Density-matrix conditions for the anion of aniline in the Pariser–Parr–Pople model

The neutral parent is C₆H₇N, with the SMILES Nc1ccccc1. Its seven heavy atoms, numbered in that order, have one π orbital each, and the seven bonds are 1–2–…–7 and 2–7. The Hamiltonian is H = −t Σ hᵢⱼ + Σ εᵢnᵢ + U Σ nᵢ↑nᵢ↓ + Σ Vᵢⱼ(nᵢ − zᵢ)(nⱼ − zⱼ), where hᵢⱼ = Σσ (c†ᵢσ cⱼσ + h.c.) hops along a bond. Here t = 2.4 eV and U = 11.13 eV. The site energy εᵢ is −10 eV on nitrogen 1, and 0 elsewhere. The core charge zᵢ is 2 on atom 1, and 1 elsewhere. The geometry is idealized as flat, with bonds of 1.4 Å, regular rings and radial bonds from the rings. The last sum has each pair of atoms once. At r Å apart, Vᵢⱼ is the Mataga–Nishimoto form U/(1 + Ur/14.4) rounded to 0.01 eV, which at the shortest distances gives 5.35 eV at 1.40 Å, 3.87 eV at 2.425 Å and 3.52 eV at 2.80 Å.

We bound E₀, the lowest energy of this finite lattice model with nine π electrons and any spin, by minimizing ⟨H⟩ under conditions that every two-electron density matrix obeys. The dual solutions are verified in interval arithmetic.

Bounds are rounded outwards (lower ones down, upper ones up). Gaps, gains and their percentages come from the printed numbers.

The Hückel levels are −10.609, −4.654, −2.400, −2.161, 2.400, 2.554 and 4.870 eV, so nine free electrons leave an open shell, with one in the orbital at 2.400 eV. The best determinant found gives E₀ ≤ −9.745 eV and a Lanczos vector of spin 1/2 over 735 determinants gives E₀ ≤ −10.822 eV, a correlation energy of 1.077 eV.

Averaged over spin rotations and the symmetry (3↔7, 4↔6), the one- and two-electron density matrices have 365 distinct entries, which fix ⟨H⟩ and are tied by ⟨Σnᵢ⟩ = 9 and ⟨c†c(Σnᵢ − 9)⟩ = 0. Condition D asks for ⟨A†A⟩ ≥ 0 for every combination A of products cc, which gives blocks of 28 singlet and 21 triplet pairs. Alone, it lets all 36 electron pairs take the ground state of two electrons with the one-body terms divided by 8, after the products of charges are expanded. That energy is at least −5.1958 eV for a singlet and −5.1939 eV for a triplet, so E₀ ≥ 108.82 + 36×(−5.1958) = −78.2288 eV. This puts 4.79 electrons in one orbital.

Q does the same for c†c†, and G for c†c less a constant, with 49 charge and 49 spin operators. T1 and T2 ask for ⟨A†A + AA†⟩ ≥ 0 with A made of ccc or of c†cc, in which three-electron terms cancel; T2 has 343 spin-½ and 147 spin-3/2 operators. Symmetry splits the blocks further.

conditions | largest block | seconds | E₀ ≥ | gap/correlation energy
DQ | 18 | 0.2 | −12.905 | 193%
DG | 29 | 0.6 | −12.086 | 117%
DQG | 29 | 0.5 | −11.327 | 47%
DQG + T1 | 60 | 1.4 | −11.091 | 25%
DQG + T2 terms within a bond | 29 | 0.6 | −11.327 | 47%
DQG + T2 terms on any two atoms | 77 | 1 | −11.289 | 43%
DQG + T1 + T2 | 185 | 9.6 | −10.968 | 14%
DQG at Sᶻ = ½, without the spin average | 57 | 5.5 | −11.141 | 30%

The optima found violate the missing conditions by these lowest eigenvalues, for A with a unit vector of coefficients over distinct products of spin orbitals.

optimum | Q (singlet, triplet) | G (charge, spin) | T1 (spin ½, 3/2) | T2 (spin ½, 3/2)
D | −3.5, −3.5 | −16, −17 | −3.5, −3.5 | −17, −17
DQ | imposed | −0.40, −0.12 | −0.18, −0.067 | −0.46, −0.20
DG | −0.067, −0.054 | imposed | −0.071, −0.064 | −0.090, −0.067
DQG | imposed | imposed | −0.049, −0.017 | −0.031, −0.029
DQG + T1 | imposed | imposed | imposed | −0.011, −0.012

A most violated T2 operator at the DQG optimum has 3%, 52% and 45% of its weight on one, two and three atoms. Of the 0.359 eV that T1 and T2 gain together, T1 alone brings 66% and T2 within bonds 0%. Taking one block out of DQG lowers its unrounded bound (in eV) by 1.418 for G's charge block, 0.459 for Q's singlets, 0.345 for G's spin block, 0.242 for D's singlets and 0.131 for Q's triplets, and by under 0.001 for D's triplets. Some of the uncertified optimal moments compare with the symmetry-averaged trial state's as follows.

moment | DQ | DQG | all five | trial state
⟨n₁⟩ | 1.926 | 1.926 | 1.919 | 1.913
⟨n₂⟩ | 1.157 | 1.122 | 1.092 | 1.043
⟨n₃⟩ | 1.192 | 1.211 | 1.229 | 1.259
⟨n₄⟩ | 1.178 | 1.187 | 1.200 | 1.223
⟨n₅⟩ | 1.177 | 1.156 | 1.131 | 1.080
⟨n₁↑n₁↓⟩ | 0.926 | 0.926 | 0.919 | 0.913
⟨n₂↑n₂↓⟩ | 0.218 | 0.231 | 0.226 | 0.208
⟨n₃↑n₃↓⟩ | 0.235 | 0.272 | 0.297 | 0.322
⟨n₄↑n₄↓⟩ | 0.225 | 0.255 | 0.278 | 0.297
⟨n₅↑n₅↓⟩ | 0.228 | 0.242 | 0.242 | 0.219
⟨h₁₂⟩ | 0.485 | 0.506 | 0.536 | 0.572
⟨h₂₃⟩ | 0.950 | 1.073 | 1.120 | 1.196
⟨h₃₄⟩ | 0.947 | 0.976 | 0.913 | 0.782
⟨h₄₅⟩ | 0.982 | 1.100 | 1.154 | 1.237
⟨S₁·S₂⟩ | −0.017 | −0.015 | −0.021 | −0.027
⟨S₂·S₃⟩ | −0.229 | −0.217 | −0.211 | −0.227
⟨S₃·S₄⟩ | −0.223 | −0.169 | −0.117 | −0.046
⟨S₄·S₅⟩ | −0.235 | −0.223 | −0.220 | −0.244
natural occupation 4 | 1.801 | 1.898 | 1.915 | 1.917
natural occupation 5 | 0.670 | 0.723 | 0.809 | 0.998
natural occupation 6 | 0.590 | 0.445 | 0.318 | 0.099

As the electron number N varies, the first three rungs give these lower bounds.

N | best determinant | trial spin | E₀ ≤ | DQ | DG | DQG | last gap/correlation energy
6 | −19.636 | 0 | −21.133 | −23.511 | −21.821 | −21.539 | 27%
7 | −22.597 | 1/2 | −23.841 | −26.598 | −24.736 | −24.287 | 36%
8 | −20.076 | 0 | −21.548 | −23.322 | −22.002 | −21.783 | 16%
9 | −9.745 | 1/2 | −10.822 | −12.905 | −12.086 | −11.327 | 47%
10 | 5.681 | 1 | 4.905 | 3.426 | 3.498 | 4.566 | 44%